An exciton moving across a magnetic field

An electron and a hole with mass ratio m_h/m_e = 1 have pseudomomentum K = 4 across a field B = 1, which puts their guiding centres K/B = 4 apart. In units with reduced mass and Coulomb coupling 1, their relative motion has H = ½p² + 0.125(x − 4)² + 0.125y² − 1/r. Enclose E, the lowest level with even parity under y → −y and even parity under z → −z, in the 3D continuum.

Bounds, including intermediate ones, are rounded outwards (lower ones down, upper ones up), and each ε up to which W ≥ 0 is proved is rounded down. Gaps and percentages come from the printed numbers.

Expanded, H = H₀ − 1/r with H₀ = ½p² + 0.125ρ² − x + 2, where ρ² = x² + y². Its normal modes have Ω = 0.5 along x; Ω = 0.5 along y, and motion along z is free. So its spectrum in the sector starts at E₀ = 0.5.

Dropping the harmonic terms leaves the Coulomb level n = 1, so E ≥ −1/2. Giving 0.43p² to the attraction puts its level n = 1 at −0.5/0.86. Then H₀ − 0.43p² starts at 0.5·√0.14 ≥ 0.1870. Together, E ≥ −0.3944. From above, the trial function e^(−λr) with nℓ, abs(m) = 1s, 0 has ⟨H⟩ = 0.5λ² − λ + 2 + 0.25/λ², and λ = 1.3 gives E ≤ 1.6930.

To prove E ≥ ε, show that H − ε has no negative eigenvalue. For a share t of the kinetic energy, write H − ε = [t(p² + λ²)/2 − 1/r] + W. The bracket is diagonal in the Sturmians, which are Coulomb functions with the common exponent λ and ⟨1/r⟩ = 1. Its entries are tλn − 1, with n = radial nodes + ℓ + 1, so only the first few are negative. If W ≥ 0, then W ≥ WP(PWP)⁻¹PW for any projector P (Aronszajn), and with P on a few Sturmians that leaves a finite matrix. For one function φ, with w = ⟨s, Wφ⟩ on each Sturmian s, the determinant changes sign, so that one negative eigenvalue is lifted, if ⟨φ, Wφ⟩ + Σw²/(tλn − 1) < 0. Sturmians left out of a table have w = 0.

Take t = 0.39, λ = 1.5 and ε = −0.05. Then H₀ − 0.195p² starts at 0.5·√0.61 ≥ 0.39051. That is at least ε + tλ²/2 = 0.38875, so W ≥ 0. For the single Sturmian φ with nℓ, abs(m) = 1s, 0,
  Wφ = [0.915/r + 0.925 + 0.125ρ² − x]φ.
The table has each operator's element between s and φ at λ = 1. By scaling, w is their sum with the weights 0.925/1.5 ≈ 0.61667, 0.125/1.5³ ≈ 0.037037 and −1/1.5² ≈ −0.44444, plus 0.915 for s = φ.
s (nℓ, abs(m)) | overlap | ρ² | x | w | tλn − 1 | w²/(tλn − 1)
1s, 0 | 1 | 2 | 0 | 1.606 | −0.415 | −6.215
2s, 0 | −√2/2 | −3√2 | 0 | −0.5932 | 0.17 | 2.070
2p, 1 | 0 | 0 | −√2 | 0.6285 | 0.17 | 2.324
3s, 0 | 0 | 2√3 | 0 | 0.1283 | 0.755 | 0.02180
3p, 1 | 0 | 0 | √2/2 | −0.3143 | 0.755 | 0.1308
3d, 0 | 0 | −√6 | 0 | −0.09072 | 0.755 | 0.011
4s, 0 | 0 | −1 | 0 | −0.03704 | 1.34 | 0.0010
4d, 0 | 0 | 1 | 0 | 0.03704 | 1.34 | 0.0010
The last column and ⟨φ, Wφ⟩ = 1.606 add up to −0.049 < 0. That lifts the bracket's only negative entry, so E ≥ −0.05.

A mixture φ = Σ c·s does better, at t = 0.57, λ = 0.9 and ε = 0.08. Then H₀ − 0.285p² starts at 0.5·√0.43 ≥ 0.32787. That covers ε + tλ²/2 = 0.31085. With ⟨X⟩ for ⟨s, Xφ⟩ at λ = 0.9,
  w = ⟨s, Wφ⟩ = 0.387·n·c + 1.515⟨1⟩ + 0.125⟨ρ²⟩ − ⟨x⟩.
s (nℓ, abs(m)) | c | ⟨1⟩ | ⟨ρ²⟩ | ⟨x⟩ | w | tλn − 1 | w²/(tλn − 1)
1s, 0 | 20 | 19.08 | 31.59 | 5.238 | 35.36 | −0.487 | −2567
2s, 0 | 4 | −6.8246 | −39.579 | −11.111 | −1.080 | 0.026 | 44.86
2p, 1 | −3 | −6.6667 | −49.383 | −20.104 | 1.509 | 0.026 | 87.58
3s, 0 | 0 | −5.443 | −12.49 | 9.072 | −18.88 | 0.539 | 661.3
3p, 1 | 0 | 3.333 | 74.07 | −2.294 | 16.60 | 0.539 | 511.2
3d, 2 | 0 | 0 | 0 | 11.11 | −11.11 | 0.539 | 229.0
3d, 0 | 0 | 0 | −19.68 | −6.415 | 3.955 | 0.539 | 29.02
4s, 0 | 0 | 0 | 42.40 | −2.619 | 7.919 | 1.052 | 59.61
4p, 1 | 0 | 0 | −46.85 | 7.808 | −13.66 | 1.052 | 177.4
4d, 2 | 0 | 0 | 0 | −4.536 | 4.536 | 1.052 | 19.56
4d, 0 | 0 | 0 | −19.12 | 2.619 | −5.009 | 1.052 | 23.85
4f, 1 | 0 | 0 | 25.50 | 0 | 3.188 | 1.052 | 9.661
5s, 0 | 0 | 0 | −17.35 | 0 | −2.169 | 1.565 | 3.0
5p, 1 | 0 | 0 | 11.04 | 0 | 1.380 | 1.565 | 1.2
5d, 0 | 0 | 0 | 14.52 | 0 | 1.815 | 1.565 | 2.1
5f, 1 | 0 | 0 | −9.016 | 0 | −1.127 | 1.565 | 0.81
Here Σ cw = 698.4 and the last column sums to −706.8. Their total is negative, so E ≥ 0.08.

Now P takes all Sturmians with n ≤ N. The upper bound is Rayleigh–Ritz's in the same shells, with its own λ, and both are checked in interval arithmetic.
N | functions | λ | t | lower | upper | gap/binding | seconds, given λ
1 | 1 | 1.4 | 0.44 | −0.06 | 1.7 | 8.4 | 0.03
2 | 3 | 1.4 | 0.28 | 0.14 | 1.03 | 4.2 | 0.03
3 | 7 | 1.2 | 0.27 | 0.232 | 0.63 | 1.9 | 0.03
5 | 22 | 1.2 | 0.234 | 0.267 | 0.373 | 0.50 | 0.05
7 | 50 | 1.2 | 0.224 | 0.277 | 0.310 | 0.16 | 0.08
10 | 125 | 1.5 | 0.155 | 0.2846 | 0.2925 | 0.038 | 0.2
14 | 308 | 2 | 0.093 | 0.28870 | 0.28960 | 0.0043 | 0.5
17 | 525 | 2 | 0.093 | 0.28926 | 0.28943 | 8.1e-4 | 2
λ and t are only roughly tuned in each row, so a row can do worse than an earlier bound. The binding energy obeys 0.21057 ≤ E₀ − E ≤ 0.21074, and relative gaps use its lower end. The earlier lower bounds fall short of the best upper one by 375% (free atom), 325% (shared kinetic energy), 161% (one-function projection) and 99.5% (mixture).

Perturbation theory from −1/2 adds 2.25 at first order, and −43/192 (ℓ = 0), −2.25 (ℓ = 1) and −5/96 (ℓ = 2) at second order. Its total, −0.78, is below the best lower bound by 508% of the binding energy.

Keeping only the lowest angular momenta, at N = 14 and the same λ, with t searched afresh:
max ℓ | its weight in ψ at N = 17 (uncertified) | lower | upper
0 | 0.1945 | −0.09 | 1.7
1 | 0.3530 | 0.09 | 0.99
2 | 0.2376 | 0.201 | 0.58
3 | 0.1166 | 0.247 | 0.41
4 | 0.0565 | 0.265 | 0.340

At N = 14 and λ = 2, a small t leaves more Sturmians with tλn < 1, and a large t makes W ≥ 0 fail sooner:
t | 1/(tλ) | W ≥ 0 is proved up to ε = | lower
0.009 | 55.6 | 0.4797 | none found
0.02 | 25.0 | 0.4549 | none found
0.05 | 10.0 | 0.3873 | 0.2830
0.093 | 5.38 | 0.2901 | 0.28870
0.18 | 2.78 | 0.0927 | 0.092

The best Ritz function's moments (uncertified), with the first trial's in brackets, are ⟨1/r⟩ ≈ 0.242 (1.30), ⟨x²⟩ ≈ 15.3 (0.592), ⟨y²⟩ ≈ 0.972 (0.592), ⟨z²⟩ ≈ 5.65 (0.592) and ⟨x⟩ ≈ 3.78 (0).

Other levels, bounded the same way:
sector | level | lower | upper | level − E ≥ | ≤
odd in y, even in z | 1 | 0.8019 | 0.8043 | 0.5124 | 0.5151

Varying K/B, which leaves E₀ the same:
K/B | binding at least | at most
0.4 | 0.81715 | 0.81718
2.4 | 0.41418 | 0.41420
4 | 0.21057 | 0.21074
5.2 | 0.1605 | 0.1650